Exactly solvable pieces for the SU(6) Heisenberg model on the triakis triangular lattice with centred triangles, J = (1, 1, 1, 1)

SU(6) spins, each with six colours, sit on the infinite triakis triangular lattice with centred triangles. Its 2D cell has nine sites (A, B1, B2, C1 to C6), and A(1,0) is A shifted by (1,0) cells. Each cell's 27 bonds form four symmetry classes:
class 1, J₁ = 1: A–A(1,0), A–A(0,1), A–A(1,−1) (making a connected net)
class 2, J₂ = 1: A–B1, A–B1(−1,0), A–B1(0,−1), A–B2, A–B2(0,−1), A–B2(1,−1) (making a connected net)
class 3, J₃ = 1: A–C1, A–C1(1,−1), A–C2, A–C2(0,−1), A–C3, A–C3(0,−1), A–C4(−1,0), A–C4(0,−1), A–C5, A–C5(−1,0), A–C6, A–C6(1,0) (spokes, making a connected net)
class 4, J₄ = 1: B1–C2, B1–C4, B1–C5, B2–C1, B2–C3, B2–C6(0,1) (spokes, making three-arm stars)
H = Σ J Pᵢⱼ counts each bond once, and Pᵢⱼ swaps two sites' colours. Bound the ground-state energy per site, e.

Decimal bounds are rounded outwards (lower ones down, upper ones up). Gaps and percentages come from the printed numbers.

Let pₖ be the mean of ⟨P⟩ over class k. The classes have 1/3, 2/3, 4/3 and 2/3 bonds per site, so e = (1/3)p₁ + (2/3)p₂ + (4/3)p₃ + (2/3)p₄. An operator inequality on a small piece, averaged over its symmetry copies, constrains p₁, p₂, p₃ and p₄ in any state. Minimizing e under such constraints gives a lower bound. A piece's sites are numbered as listed. The sum C of all swaps within a set equals Σ (column − row) over the boxes of its Young diagram, which has at most six rows, and subsets' diagrams combine by the Littlewood–Richardson rule. Diagrams are given by row lengths, in the order of the C terms.

Single bonds allow −1 ≤ p₁, p₂, p₃, p₄ ≤ 1, so e ≥ −3, with the optimum p = (−1, −1, −1, −1).

Stars.
(a) On the 18-arm star {A, B1, B2, C1, C2, C3, C5, C6, B1(−1,0), B1(0,−1), B2(0,−1), C2(0,−1), C3(0,−1), C4(−1,0), C4(0,−1), C5(−1,0), C6(1,0), B2(1,−1), C1(1,−1)}, the sum of the 18 swaps = C(1…19) − C(2…19) has minimum −5, at [4³,3,3,1] [4³,3,3] (C = −14, −9), [4⁴,2,1] [4⁴,2] (C = −12, −7), [5,4,3³,1] [5,4,3³] (C = −11, −6) and others, and next −4. Its six class-2 and twelve class-3 bonds give 6p₂ + 12p₃ ≥ −5, which the last optimum's −18 violates.
(b) On the 24-arm star {A, B1, B2, C1, C2, C3, C5, C6, A(1,0), A(−1,0), A(0,1), A(0,−1), B1(−1,0), B1(0,−1), B2(0,−1), C2(0,−1), C3(0,−1), C4(−1,0), C4(0,−1), C5(−1,0), C6(1,0), A(1,−1), A(−1,1), B2(1,−1), C1(1,−1)}, the sum of the 24 swaps = C(1…25) − C(2…25) has minimum −5, at [5⁴,4,1] [5⁴,4] (C = −5, 0), [6,5,5,4,4,1] [6,5,5,4,4] (C = −1, 4), [6,5³,3,1] [6,5³,3] (C = 1, 6) and others, and next −4. Its six class-1, six class-2 and twelve class-3 bonds give 6p₁ + 6p₂ + 12p₃ ≥ −5, which the last optimum's −24 violates.
By p₄ ≥ −1, (a) and (b), e = (2/3)p₄ + (1/18)(6p₂ + 12p₃) + (1/18)(6p₁ + 6p₂ + 12p₃) ≥ −2/3 − 5/18 − 5/18 = −11/9, now at p = (0, 0, −5/12, −1).

Simplices gain nothing, as p = (0, 0, −5/12, −1) still satisfies all 6 inequalities kept for these pieces, which aren't listed here.

Complete multipartite pieces.
(c) On the complete bipartite graph of 2 + 6 sites {A, A(1,0), B1, C5, A(0,1), C6(1,0), A(1,−1), B2(1,−1)}, P₁₃+P₁₄+P₁₅+P₁₆+P₁₇+P₁₈+P₂₃+P₂₄+P₂₅+P₂₆+P₂₇+P₂₈ = C(1…8) − C(3…8) − C(1,2) has minimum −8, at [2,2,1⁴] [2,2,1,1] [1,1] (C = −14, −5, −1) and [3,1⁵] [3,1³] [1,1] (C = −12, −3, −1), and next −6, for example at [2³,1,1] [2³] [1,1] (C = −10, −3, −1). Its four class-1, four class-2 and four class-3 bonds give 4p₁ + 4p₂ + 4p₃ ≥ −8, which the last optimum's −5/3 satisfies.
They gain nothing, as p = (0, 0, −5/12, −1) still satisfies all 21 inequalities kept for these pieces. The others aren't listed here.

Pieces with weighted inner bonds gain nothing, as p = (0, 0, −5/12, −1) still satisfies all 236 inequalities kept for these pieces, which aren't listed here.

Trial states give upper bounds.
A group of n sites, antisymmetrized in n colours, has P = −1 inside. Between groups of n and m sites with s colours in common, ⟨P⟩ = s/(nm).
Colour {A, B1, C2, C5, C4(−1,0)} with 1,2,3,4,5 and {B2, C1, C3, C6(0,1)} with 1,2,3,6, and repeat in every cell. Then p₁ = 1/5, p₂ = (−1 + 3 × 3/20 + 2 × 1/5)/6 = −1/40, p₃ = (3 × (−1) + 6 × 3/20 + 3 × 1/5)/12 = −1/8 and p₄ = (5 × (−1) + 1/5)/6 = −4/5, so e ≤ −13/20 = −0.65.
Colour {A, B2, C1, C3, A(0,1), C6(0,1)} with 1,2,3,4,5,6, {B1, C2, C4, C5} with 1,2,3,4, {C6, B2(0,−1), C1(0,−1), C3(0,−1)} with 1,2,3,4 and {B1(0,1), C2(0,1), C4(0,1), C5(0,1)} with 1,2,3,4, and repeat by (1,0) and (1,−2). Then p₁ = (−1 + 5 × 1/6)/6 = −1/36, p₂ = (2 × (−1) + 10 × 1/6)/12 = −1/36, p₃ = (4 × (−1) + 20 × 1/6)/24 = −1/36 and p₄ = −1, so e ≤ −79/108 < −0.7314.
Random colours have e = 1/2, and the second state gains 133/108 on that.

Each row keeps the pieces above it, except in the last column. Gaps run from the exact fractions above to the −79/108 of the second state, relative to that gain.
pieces added | inequalities kept for these pieces (the strongest for each left side) | e ≥ | gap | e ≥ from these and single bonds
single bonds | 8 | −3.0000 | 184% | −3.0000
stars | 17 | −1.2223 | 40% | −1.2223
simplices | 6 | −1.2223 | 40% | −3.0000
complete multipartite pieces | 21 | −1.2223 | 40% | −2.6667
pieces with weighted inner bonds | 236 | −1.2223 | 40% | −2.3198
The last column also rests on:
  −3p₁ + 9p₂ ≥ −6, from weights 3 (1–2, 1–3, 1–4) and −1 (2–3, 2–4, 3–4) on the tetrahedron {B1, A, A(1,0), A(0,1)}
  −p₁ − 2p₂ + 6p₃ + 3p₄ ≥ −6, from weights 3 (1–2, 1–3, 1–4) and −1 (2–3, 2–4, 3–4) on the tetrahedron {C1, A, B2, A(−1,1)}
  3p₁ + 4p₂ + 4p₃ ≥ −7, from weights 1 (1–3, 1–4, 1–5, 1–6, 1–7, 1–8, 2–3, 2–4, 2–5, 2–6, 2–7, 2–8) and −1 (1–2) on the 8-site piece {A, A(1,0), B1, C5, A(0,1), C6(1,0), A(1,−1), B2(1,−1)}
  for complete multipartite pieces, e = (1/3)p₂ + p₃ + (2/3)p₄ + (1/12)(4p₁ + 4p₂ + 4p₃) ≥ −1/3 − 1 − 2/3 − 2/3 = −8/3
  for pieces with weighted inner bonds, e = (50/147)p₄ + (10/441)(−3p₁ + 9p₂) + (16/147)(−p₁ − 2p₂ + 6p₃ + 3p₄) + (25/147)(3p₁ + 4p₂ + 4p₃) ≥ −50/147 − 20/147 − 32/49 − 25/21 = −341/147
Of the inequalities kept in all rows together, 274 aren't printed above, as no bound in the table needs them.

So −1.2223 ≤ e ≤ −0.7314. The second state leaves slack 0 in p₄ ≥ −1, 9/2 in (a) and 13/3 in (b). Multiplied by 2/3, 1/18 and 1/18, that is 0%, 51% and 49% of the gap of 53/108. With e ≤ −79/108, single bonds and the lettered inequalities force −0.917 ≤ p₃ ≤ 0.702; p₄ ≤ −0.263. Separable pairs have p₄ ≥ 0, so there are entangled bonds in class 4.

With unweighted pieces alone, the bound depends on the number of colours as follows:
colours | inequalities that decide | e ≥
2 | p₁ + 2p₃ ≥ 0 (triangle); p₂ + p₃ + p₄ ≥ 0 (triangle) | 0
3 | 3p₂ + 3p₄ ≥ −2 (six-arm star); 12p₃ ≥ −2 (twelve-arm star); 6p₁ + 12p₃ ≥ −2 (18-arm star) | −2/3
4 | 3p₂ + 3p₄ ≥ −3 (six-arm star); 12p₃ ≥ −3 (twelve-arm star); 6p₁ + 12p₃ ≥ −3 (18-arm star) | −1
5 | p₄ ≥ −1 (bond); 6p₂ + 12p₃ ≥ −4 (18-arm star); 6p₁ + 6p₂ + 12p₃ ≥ −4 (24-arm star) | −10/9
6 | p₄ ≥ −1 (bond); 6p₂ + 12p₃ ≥ −5 (18-arm star); 6p₁ + 6p₂ + 12p₃ ≥ −5 (24-arm star) | −11/9
8 | p₄ ≥ −1 (bond); 6p₂ + 12p₃ ≥ −7 (18-arm star); 6p₁ + 6p₂ + 12p₃ ≥ −7 (24-arm star) | −13/9